Casimir bounds for a Heisenberg magnet on an infinite decorated chain of three sites per cell

Site i has spin sᵢ and spin vector Sᵢ (ħ = 1). H is the sum of h over all shifts of the site numbers by multiples of 3. Enclose the ground-state energy per cell, e₀, for
  (a) h = 2S₁·S₂ + 2S₁·S₅ + 2S₂·S₃ + 4S₂·S₄ + 3S₃·S₄, with spin 3/2 on site 1; 2 on site 2; 1 on site 3
  (b) h = S₁·S₂ + 3S₁·S₅ + S₂·S₃ + S₂·S₄ + 3S₃·S₄, with all spins 1/2
  (c) h = S₁·S₂ + S₁·S₅ + 2S₂·S₃ + S₂·S₄ + S₃·S₄, with all spins 1/2

Bounds are rounded outwards (lower ones down, upper ones up). Percentages come from the rounded numbers as printed.

(a) Giving each term its own lowest eigenvalue, e₀ ≥ −99/2. Larger blocks can do better, and the addition of angular momenta solves some of them. Translates of a term count as the same term.

If the spins of two groups of sites add up to p ≥ q, the scalar product of their spin vectors is at least −q(p + 1). Allowing stars (a site with some of its neighbours), write h as the sum of the left sides in
  (1/2)S₄·(S₂ + S₃) ≥ −(1/2)·(3/2)·4 = −3
  2S₄·(S₂ + S₃ + S₅ + S₈) ≥ −2·(3/2)·8 = −24
  (3/2)S₂·(S₃ + S₄) ≥ −(3/2)·2·(7/2) = −21/2
  (1/2)S₃·(S₂ + S₄) ≥ −(1/2)·1·(9/2) = −9/4
The shared terms add up: 1/2 + 2 + 3/2 = 4 for S₂·S₄; 1/2 + 2 + 1/2 = 3 for S₃·S₄; 3/2 + 1/2 = 2 for S₂·S₃. So e₀ ≥ −159/4 = −39.75.

Over all pairs of a group with total spin S, Σ Sᵢ·Sⱼ = [S(S+1) − Σ sᵢ(sᵢ+1)]/2. Allowing fully connected groups, write h as the sum of the left sides in
  S₄·(S₂ + S₅ + S₈) ≥ −(3/2)·7 = −21/2
  S₄·(S₂ + S₃ + S₅ + S₈) ≥ −(3/2)·8 = −12
  2[S₂·S₃ + S₂·S₄ + S₃·S₄] ≥ 2(3/4 − 6 − 2 − 15/4)/2 = −11
Here 1 + 1 + 2 = 4 for S₂·S₄; 1 + 1 = 2 for S₁·S₂, S₁·S₅; 1 + 2 = 3 for S₃·S₄. So e₀ ≥ −67/2 = −33.5. Allowing bipartite blocks (two groups with every bond between them) gains nothing.

For an upper bound, take the state, repeated every six sites, with
  S₄ and S₂ + S₃ + S₅ (spin 5) coupled to spin 7/2 up, with scalar product −9 and ⟨S₂ᶻ⟩ = ⟨S₅ᶻ⟩ = 28/15, ⟨S₃ᶻ⟩ = 14/15, ⟨S₄ᶻ⟩ = −7/6
  S₁ᶻ = −3/2, S₆ᶻ = 1
In a group of sites at its largest spin p, Sᵢ acts as sᵢ/p times the group's spin, and an inner bond gives sᵢsⱼ. The moments follow from a rule: if spins p and q are coupled to total spin S with Sᶻ = S, the first has the mean z component [S(S+1) + p(p+1) − q(q+1)]/(2S + 2). A bond between separate factors of the state gives ⟨Sᵢᶻ⟩⟨Sⱼᶻ⟩. Two cells give e₀ ≤ [2·(−3/2)·(28/15) + 2·(−3/2)·(28/15) + 2·2 + 4·(−18/5) + 3·(−9/5) + 2·(−18/5) + 2·(−7/6)·(28/15) + 2·(28/15) + 4·(28/15)·(−3/2) + 3·(−3/2)]/2 = −4547/180 ≤ −25.2611.

Hence −33.5 ≤ e₀ ≤ −25.2611, a gap of 33% of the trial energy's depth below the spectrum's mean (at 0).

(b) Term by term, e₀ ≥ −27/4.

Allowing stars, write h as the sum of the left sides in
  (3/2)S₄·(S₃ + S₈) ≥ −(3/2)·(1/2)·2 = −3/2
  S₄·(S₂ + S₃ + S₅ + S₈) ≥ −(1/2)·3 = −3/2
  (1/2)S₅·(S₁ + S₆) ≥ −(1/2)·(1/2)·2 = −1/2
  (1/2)S₃·(S₂ + S₄) ≥ −1/2
Here 3/2 + 1 + 1/2 = 3 for S₃·S₄, S₁·S₅; 1/2 + 1/2 = 1 for S₂·S₃. So e₀ ≥ −4.

Allowing fully connected groups, write h as the sum of the left sides in
  (3/2)S₄·(S₃ + S₈) ≥ −3/2
  (1/2)S₄·(S₃ + S₅ + S₈) ≥ −(1/2)·(1/2)·(5/2) = −5/8
  (1/2)S₄·(S₂ + S₃ + S₅ + S₈) ≥ −(1/2)·(1/2)·3 = −3/4
  (1/2)S₅·(S₁ + S₆) ≥ −1/2
  (1/2)[S₂·S₃ + S₂·S₄ + S₃·S₄] ≥ (1/2)(3/4 − 3·(3/4))/2 = −3/8
Here 3/2 + 1/2 + 1/2 + 1/2 = 3 for S₃·S₄, S₁·S₅; 1/2 + 1/2 = 1 for S₁·S₂, S₂·S₄, S₂·S₃. So e₀ ≥ −15/4 = −3.75. Allowing bipartite blocks gains nothing.

For an upper bound, take the state, repeated every three sites, with
  S₃ + S₈ (spin 1) and S₄ coupled to spin 1/2 up, with scalar product −1 and ⟨S₃ᶻ⟩ = ⟨S₈ᶻ⟩ = 1/3, ⟨S₄ᶻ⟩ = −1/6
This gives ⟨h⟩ = (−1/6)·(1/3) + 3·(−1/2) + (1/3)·(1/3) + (1/3)·(−1/6) + 3·(−1/2) = −3.

Hence −3.75 ≤ e₀ ≤ −3, a gap of 25% of the trial energy's depth below the spectrum's mean (at 0). A ring of 12 sites gives −3.223 (uncertified).

(c) Term by term, e₀ ≥ −9/2.

Allowing stars, write h as the sum of the left sides in
  S₅·(S₁ + S₄ + S₆ + S₇) ≥ −3/2
  S₃·(S₂ + S₄) ≥ −(1/2)·2 = −1
Here 1 + 1 = 2 for S₂·S₃. So e₀ ≥ −5/2 = −2.5.

Allowing fully connected groups, write h as the sum of the left sides in
  S₅·(S₁ + S₄ + S₆) ≥ −(1/2)·(5/2) = −5/4
  S₂·S₃ + S₂·S₄ + S₃·S₄ ≥ (3/4 − 3·(3/4))/2 = −3/4
Here 1 + 1 = 2 for S₂·S₃. So e₀ ≥ −2. Allowing bipartite blocks gains nothing.

For an upper bound, take the state, repeated every six sites, with
  S₅ + S₇ (spin 1) and S₄ + S₆ (spin 1) coupled to spin 0, with scalar product −2
  the singlet S₂·S₃ = −3/4
Two cells give e₀ ≤ [2·(−3/4) − 1/2 + 2·(−1/2) + 1/4 − 1/2]/2 = −13/8 = −1.625.

Hence −2 ≤ e₀ ≤ −1.625, a gap of 23% of the trial energy's depth below the spectrum's mean (at 0). A ring of 12 sites gives −1.795.